Which solvable potential comes closest to the Debye-screened Cornell potential for bottom–charm mesons?

In the continuum in three dimensions, H = −0.4∇² + V(r), in GeV and GeV⁻¹, for a reduced mass of 1.25, with V(r) = −0.5e^(−0.8r)/r + 0.25(1 − e^(−0.8r)). With n radial nodes, bound the level (n = 0, ℓ = 0) by pointwise comparison with solvable potentials. Errors, in brackets, are relative to the binding energy below V(∞) = 0.25.

Bounds are rounded outwards (lower ones down, upper ones up). Errors and the gap come from the printed numbers.

Let U be V plus the centrifugal term. If U − W ≥ c everywhere, min–max puts each level above c plus W's level, and U − W ≤ c puts it below. Each c is proved in interval arithmetic, for rounded parameters. Only some of the forms tried are listed. On each side the last is the best, leaving aside any that barely improves on a simpler one. Errors are measured from the middle of the node count's interval.

For n = 0, ℓ = 0, U = −0.5e^(−0.8r)/r + 0.25(1 − e^(−0.8r)), and a validated node count gives 0.22825 < E < 0.22826.
- The Eckart form, W = 0.4[s(s − 1)α²/sinh²(αr) − bα coth(αr)], has the level 0.4[−b²/(2n + 2s)² − α²(n + s)²] if b > 2α(n + s)². With α = 0.42, s = 1 and b = 1.32: W = −0.22176 coth(0.42r) and U − W ≥ 0.47137, tightest at r ≈ 1.2. Adding 0.4[−(1.32/2)² − 0.42²] ≈ −0.24480 gives E ≥ 0.2265 (8.1%).
- Eckart, with α = 0.42, s = 1.02 and b = 1.35: W = 0.001439424/sinh²(0.42r) − 0.2268 coth(0.42r) and U − W ≤ 0.47829, tightest at r ≈ 2.5. Adding 0.4[−(1.35/2.04)² − 0.4284²] ≈ −0.24858 gives E ≤ 0.2298 (7.1%).
The gap is 15%. This is how far the two best curves lie from U:
r | 0.53 | 1.3 | 2.8 | 5.5 | 9.8
probability inside r | 2% | 15% | 50% | 85% | 98%
Eckart, below | 0.01027 | 0.00006 | 0.00142 | 0.00062 | 0.00039
Eckart, above | 0.00221 | 0.00111 | 0.00007 | 0.00122 | 0.00149